Classical Heisenberg spins on the two-sublattice honeycomb lattice, with J₁, J₂, J₂′, J₃ and J₅

The infinite two-sublattice honeycomb lattice consists of the integer points (x, y) with x − y ≡ 1 (type A) or 2 (type B) mod 3, with metric R² = x² + xy + y². Each site has a classical unit vector S in three dimensions, and H = Σ J Sᵢ·Sⱼ, counting each pair once, with couplings labelled by symmetry class.

class | R² | example | pairs per site
1 | 1 | (1,0) to (0,1), A–B | 3/2
2 | 3 | (1,0) to (0,2), A–A | 3/2
2′ | 3 | (2,0) to (0,1), B–B | 3/2
3 | 4 | (1,0) to (−1,0), A–B | 3/2
5 | 9 | (−2,0) to (1,0), A–A | 3/2

Bound the ground-state energy per site, E₀, for (J₁, J₂, J₂′, J₃, J₅) = (12, 2, 4, 2, 1), (3, 1, −1, 3, −1), (−8, 3, 1, 3, 2) and (−8, −7, 6, −7, 6).

Decimal bounds are rounded outwards (lower ones down, upper ones up). Gaps come from the printed bounds.

The Luttinger–Tisza method relaxes |S| = 1 on every site to ⟨|S|²⟩ = 1 on average. The energy is then a quadratic form in Fourier modes, so E₀ ≥ min λ(k), where λ is the lowest eigenvalue of Λ = ½ Σ J e^(ik·r), summed over the separations r from one sublattice to another. Here k·r = ux + vy, and the sublattices are those of (1,0) and (0,1). The nonzero upper entries are
Λ₁₁ = J₂(cos(2u−v) + cos(u+v) + cos(u−2v)) + J₅(cos 3u + cos(3u−3v) + cos 3v)
Λ₁₂ = (1/2)J₁(e^(iu) + e^(−iv) + e^(i(−u+v))) + (1/2)J₃(e^(i(2u−2v)) + e^(2iv) + e^(−2iu))
Λ₂₂ = J₂′(cos(2u−v) + cos(u+v) + cos(u−2v))

Symmetric points of the zone, with some exact eigenvalues, are:
k₁ = (0°, 0°)
k₂ = (120°, 0°): −3J₂′/2, (6J₅ − 3J₂)/2
k₃ = (120°, 60°)

For (12, 2, 4, 2, 1), in terms of each class's mean C = ⟨Sᵢ·Sⱼ⟩, the energy per site is E = 18C₁ + 3C₂ + 6C₂′ + 3C₃ + (3/2)C₅ ≥ −63/2. A squared sum of the spins a, b, c, … of a cluster is never negative, and averaging it over the cluster's symmetry images constrains these means. Brackets give the classes of its pairs. Elaborate squares can do better than simple ones, but are listed only where they match the best bound from λ.
On the rectangle a (0,−1), b (−1,0), c (1,0), d (0,1) [ab, cd in class 1; ac in 2; bd in 2′; ad, bc in 3], ⟨|a + b − c − d|²⟩ = 4 + 4C₁ − 2C₂ − 2C₂′ − 4C₃, so L₁ = 2 + 2C₁ − C₂ − C₂′ − 2C₃ ≥ 0.
On the centred triangle a (1,−1), b (1,0), c (2,0), d (0,1) [ab, bc, bd in 1; ac, ad, cd in 2′], L₂ = ⟨|a + 2b + c + d|²⟩ = 7 + 12C₁ + 6C₂′ ≥ 0.
On the regular hexagon a (1,0), b (2,0), c (0,1), d (2,1), e (0,2), f (1,2) [ab, ac, bd, ce, df, ef in 1; ad, ae, de in 2; bc, bf, cf in 2′; af, be, cd in 3], ⟨|a + b + c + d + e + f|²⟩ = 6 + 12C₁ + 6C₂ + 6C₂′ + 6C₃, so L₃ = 1 + 2C₁ + C₂ + C₂′ + C₃ ≥ 0.
On the centred triangle a (0,−1), b (3,−1), c (1,0), d (0,2) [ac, bc, cd in 2; ab, ad, bd in 5], ⟨|a + b − c + d|²⟩ = 4 − 6C₂ + 6C₅, so L₄ = 2 − 3C₂ + 3C₅ ≥ 0. So E + 47/4 = (3/2)L₁ + (1/4)L₂ + 6L₃ + (1/2)L₄ ≥ 0.
In floating point, λ = −10.5535, −6, −6.5414 at the symmetric points. The least found is −11.5598, at k = (25.9°, −25.9°). A grid of N steps along each reciprocal period misses at most B(2π/N)²/8, where B sums bounds on Λ's second derivatives in those phases. With B = 100/3, the grids N = 8, 64, 8192 (refined only where needed, in interval arithmetic) have the least λ = −11.5344, −11.5593, −11.5598, and so prove E₀ ≥ −14.2, −11.600, −11.5599, in 0.2 s. The eigenvector there would need |S|² = (1.11, 0.89) on the sublattices.
Lyons and Kaplan fix ⟨|S|²⟩ on each type of site, so a shift of Λ’s diagonal that sums to zero costs unit spins nothing. Adding 5/3 on A and −5/3 on B lifts the least λ to −11.4705, at k = (52°, 26°). With B = 100/3, the grid N = 8192 has the least λ = −11.47047, and so proves E₀ ≥ −11.4705, in 0.1 s.
Coplanar spins at azimuth k·r + φ on the site at r (one φ for each sublattice), with k = (52°, 26°), φ = (0°, 179.7°), all at polar angle 90° (as whenever none is given), have C = (−0.80425, 0.47194, 0.47194, −0.33085, −0.16591) and E ≤ −11.4704. So −11.4705 ≤ E₀ ≤ −11.4704. Relative to the size of the upper bound, the gaps were 175% (bonds), 2.4% (squares), 0.78% (Luttinger–Tisza) and 0.00087% (Lyons–Kaplan, all from the grid and rounding).

For (3, 1, −1, 3, −1), E = (9/2)C₁ + (3/2)C₂ − (3/2)C₂′ + (9/2)C₃ − (3/2)C₅ ≥ −27/2. Better, E + 21/2 = (3/2)L₃ + (3/2)(1 + C₁) + 3(1 − C₂′) + 3(1 + C₃) + (3/2)(1 − C₅) ≥ 0.
Here λ = −10.6241, −9/2, −2.5414 at the symmetric points. The least found is −10.6241, at k₁. That is weaker than the bound so far. The eigenvector at (0°, 0°) would need |S|² = (0.84, 1.16) on the sublattices.
Adding −3/2 on A and 3/2 on B lifts the least λ to −21/2, at k₁.
Collinear spins with k = (0°, 0°), φ = (0°, 180°) have C = (−1, 1, 1, −1, 1) and E = −21/2. So E₀ = −21/2. The gaps were 29% (bonds) and 0 (squares).

For (−8, 3, 1, 3, 2), E = −12C₁ + (9/2)C₂ + (3/2)C₂′ + (9/2)C₃ + 3C₅ ≥ −51/2.
On the sites of L₄, ⟨|a + b + c + d|²⟩ = 4 + 6C₂ + 6C₅, so L₅ = 2 + 3C₂ + 3C₅ ≥ 0.
On the centred triangle a (1,0), b (−1,1), c (0,1), d (0,2) [ac, bc, cd in 1; ab, ad, bd in 2], ⟨|a + b − c + d|²⟩ = 4 − 6C₁ + 6C₂, so L₆ = 2 − 3C₁ + 3C₂ ≥ 0.
On the sites of L₂, ⟨|a − b + c + d|²⟩ = 4 − 6C₁ + 6C₂′, so L₇ = 2 − 3C₁ + 3C₂′ ≥ 0.
On the sites of L₁, ⟨|a − b − c + d|²⟩ = 4 − 4C₁ − 2C₂ − 2C₂′ + 4C₃, so L₈ = 2 − 2C₁ − C₂ − C₂′ + 2C₃ ≥ 0. So E + 23/2 = L₅ + (5/4)L₆ + (5/4)L₇ + (9/4)L₈ ≥ 0.
Here λ = −0.6047, −3/2, −11.7321 at the symmetric points. The least found is −11.7321, at k₃. That is weaker than the bound so far. The eigenvector at (120°, 60°) would need |S|² = (1.23, 0.77) on the sublattices.
Adding 2 on A and −2 on B lifts the least λ to −23/2, at k₃.
Collinear spins with k = (180°, 0°), φ = (0°, 180°) have C = (1/3, −1/3, −1/3, −1, −1/3) and E = −23/2. So E₀ = −23/2. The gaps were 122% (bonds) and 0 (squares).

For (−8, −7, 6, −7, 6), E = −12C₁ − (21/2)C₂ + 9C₂′ − (21/2)C₃ + 9C₅ ≥ −51.
On the sites of L₄, L₉ = ⟨|a + b − 2c + d|²⟩ = 7 − 12C₂ + 6C₅ ≥ 0.
On a (0,−1), b (2,0), c (−1,1), d (0,1), e (0,2) [cd, de in 1; ac, ce in 2; bd in 2′; ad, be in 3; ab, bc in a further class 4, with R² = 7; ae in 5], ⟨|a − b − c − d + 2e|²⟩ = 8 − 2C₁ − 6C₂ + 2C₂′ − 6C₃ + 4C₅, so L₁₀ = 4 − C₁ − 3C₂ + C₂′ − 3C₃ + 2C₅ ≥ 0.
On a (1,0), b (2,0), c (0,1), d (0,2), e (1,2) [ab, ac, cd, de in 1; ad in 2; bc, be, ce in 2′; ae, bd in 3], L₁₁ = ⟨|b + c + e − a − d|²⟩ = 5 − 8C₁ + 2C₂ + 6C₂′ − 4C₃ ≥ 0.
On the sites of L₃, ⟨|a − b − c + d + e − f|²⟩ = 6 − 12C₁ + 6C₂ + 6C₂′ − 6C₃, so L₁₂ = 1 − 2C₁ + C₂ + C₂′ − C₃ ≥ 0. So E + 183/10 = (9/10)L₄ + (9/20)L₉ + (9/5)L₁₀ + (21/20)L₁₁ + (9/10)L₁₂ ≥ 0.
Here λ = −17.3294, −9, −9.8824 at the symmetric points. The least found is −19.6971, at k = (42.3°, 21.1°). That is weaker than the bound so far. The eigenvector there would need |S|² = (1.58, 0.42) on the sublattices.
Adding 151/20 on A and −151/20 on B lifts the least λ to −16.5513, at k = (19.1°, −19.1°). With B = 124, the grid N = 8192 has the least λ = −16.55127, and so proves E₀ ≥ −16.5513, in 0.1 s. The eigenvector there would need |S|² = (1.23, 0.77) on the sublattices.
Coplanar spins with k = (18.7°, −18.7°), φ = (0°, 2.4°) have C = (0.89502, 0.70516, 0.70516, 0.61995, 0.24588) and E ≤ −16.0945. Noncoplanar spins, optimized in the 36-site cell with periods (3,3), (9,−9) (directions not listed), have C = (0.70486, 0.66882, 0.25148, 0.46171, 0.17212) and E ≤ −16.5164. So −16.5513 ≤ E₀ ≤ −16.5164. The gaps were 209% (bonds), 11% (squares) and 0.21% (Lyons–Kaplan).